Ground-space overlaps and the gap of a qutrit chain with a matrix-product ground state

On an infinite chain with the states |0⟩, |1⟩, |2⟩, Ω has amplitudes ⋯A(s₁)A(s₂)⋯, where
A(0) = [[0,1,0], [0,0,−2], [0,0,0]]
A(1) = [[2,0,0], [0,3,0], [0,0,−2]]
A(2) = [[0,0,0], [2,0,0], [0,1,0]]
In H = Σhᵢ, each h projects 3 adjacent sites on the kernel of their density matrix in Ω. Bound the bulk gap Δ.

All bounds are rounded outwards (lower ones down, upper ones up). Percentages come from the printed bounds.

The entries of A(s₁)A(s₂)A(s₃) give the 3-site states that occur in Ω:
(1,1): 6|012⟩ + 4|021⟩ + 4|102⟩ + 8|111⟩
(1,2): −2|002⟩ + 9|011⟩ + 2|020⟩ + 6|101⟩ + 4|110⟩
(1,3): 4|001⟩ − 6|010⟩ − 4|100⟩
(2,1): −4|022⟩ + 18|112⟩ + 12|121⟩ + 4|202⟩ + 8|211⟩
(2,2): 4|012⟩ − 6|021⟩ − 6|102⟩ + 27|111⟩ + 6|120⟩ + 6|201⟩ + 4|210⟩
(2,3): −8|011⟩ + 4|020⟩ + 12|101⟩ − 18|110⟩ − 4|200⟩
(3,1): −4|122⟩ + 6|212⟩ + 4|221⟩
(3,2): 4|112⟩ − 6|121⟩ − 2|202⟩ + 9|211⟩ + 2|220⟩
(3,3): −8|111⟩ + 4|120⟩ + 4|201⟩ − 6|210⟩
They span 9 of 27 dimensions. Products of length 2 span all 3×3 matrices and 3 sites have exactly 9 zero-energy states. So on any longer stretch those differ only by their end indices, and Ω is the infinite chain's only one.

Lower bounds. Let εₘ be the least nonzero level of m consecutive terms with open ends. Terms more than 2 apart commute, so their products are ≥ 0, and ‖h‖ ≤ 1. Squaring the block and adding its translates, as Knabe did, then gives Δ ≥ (mεₘ − 2²)/(m − 2), which no length below makes positive. A semidefinite program also finds a γ for which H² − γH splits into positive m-term pieces and positive distant products, so Δ ≥ γ.
m | largest matrix | εₘ ≥ | unknowns in the program | γ | seconds
3 | 51 | 0.6012 | 458 | 0.330 | 0.2
4 | 141 | 0.5668 | 4210 | 0.402 | 18
5 | 393 | 0.5041 | – | not run | 0.5

The transfer map E(X) = ΣA(s)XA(s)ᵀ is [[4,1,0], [4,9,4], [0,1,4]] on X₁₁,X₂₂,X₃₃, [[6,−2], [2,−6]] on X₁₂,X₂₃ (likewise transposed) and −4 on X₁₃ (likewise transposed). From (x + 4)²(x − 4)(x² − 32)²(x² − 13x + 28) = 0 its top eigenvalue is λ = (13 + √57)/2, with left eigenvector L = diag(1, 1.569, 1) and right R = diag(1, 6.275, 1). The next in modulus is 5.66, so the correlation length is 1.68.

Inner products of n-site ground states are entries of Eⁿ, here block by block:
E²: [[20,13,4], [52,89,52], [4,13,20]]; [[32,0], [0,32]]; 16
E³: [[132,141,68], [564,905,564], [68,141,132]]; [[192,−64], [64,−192]]; −64
They fix δ = ‖G_XY G_YZ − G_XYZ‖, where G projects on the zero-energy states of adjacent stretches X, Y, Z. Following Fannes, Nachtergaele and Werner, cover the chain by blocks XY of m terms, s = |X| = |Z| sites apart. Each is at least εₘ(1 − G), and those projectors add up to an operator with gap at least 1 − 2δ. Averaging over the s placements gives Δ ≥ (s/m)εₘ(1 − 2δ):
3+2+3 sites: δ ≤ 0.354, Δ ≥ (3/3)·0.6012·0.292 ≥ 0.175
3+3+3 sites: δ ≤ 0.322, Δ ≥ (3/4)·0.5668·0.356 ≥ 0.151
4+3+4 sites: δ ≤ 0.307, Δ ≥ (4/5)·0.5041·0.386 ≥ 0.155
Nachtergaele's martingale method instead sorts an excitation by the leftmost site Z at which it leaves the ground space. If YZ has n sites and m terms, X is infinite and δ√n < 1, then Δ ≥ εₘ(1 − δ√n)²/m:
∞+4+1 sites: δ ≤ 0.12, δ√5 ≤ 0.269, Δ ≥ 0.6012·0.731²/3 ≥ 0.107
∞+5+1 sites: δ ≤ 0.112, δ√6 ≤ 0.275, Δ ≥ 0.5668·0.725²/4 ≥ 0.0744
∞+6+1 sites: δ ≤ 0.0371, δ√7 ≤ 0.099, Δ ≥ 0.5041·0.901²/5 ≥ 0.0818

One site has density matrix [[0.103,0,0], [0,0.794,0], [0,0,0.103]]. A single mode Σₓe^(ikx)(Oₓ − ⟨O⟩)Ω is orthogonal to Ω, so Δ is at most its energy f/S, where f and S are the Fourier sums over all x of ⟨O₀†HOₓ⟩ and of the connected Cₓ = ⟨O₀†Oₓ⟩. Cₓ and S come from unrounded values. Leaving out each O that repeats a bound:
O | ⟨O⟩ | C₀, C₁, C₂ | f | k | S | Δ ≤
|0⟩⟨0| | 0.103 | 0.0925, −0.00744, −0.00393 | 0.1729 − 0.06929 cos k − 0.03000 cos 2k | 0 | 0.06354 | 1.16
|0⟩⟨1| | 0 | 0.794, 0, 0.00634 | 1.0504 − 0.35856 cos 2k | 0 | 0.81193 | 0.853
|0⟩⟨2| | 0 | 0.103, −0.0315, 0.0123 | 0.181 − 0.0943 cos k + 0.00115 cos 2k | π | 0.206 | 1.35
|1⟩⟨0| | 0 | 0.103, 0, 0.00634 | 0.1260 − 0.03794 cos 2k | 0 | 0.1213 | 0.726
Optimizing a plane wave of one tensor that replaces the A's on 1, 2, 3, 4 sites (18, 54, 162, 486 parameters, 1 s) gives Δ ≤ 0.443, 0.440, 0.439, 0.438 at k = 0.

So 0.402 ≤ Δ ≤ 0.438, a width of 8.2% of the upper bound. Overlapping blocks reach 40% of the upper bound, and the martingale method 24%.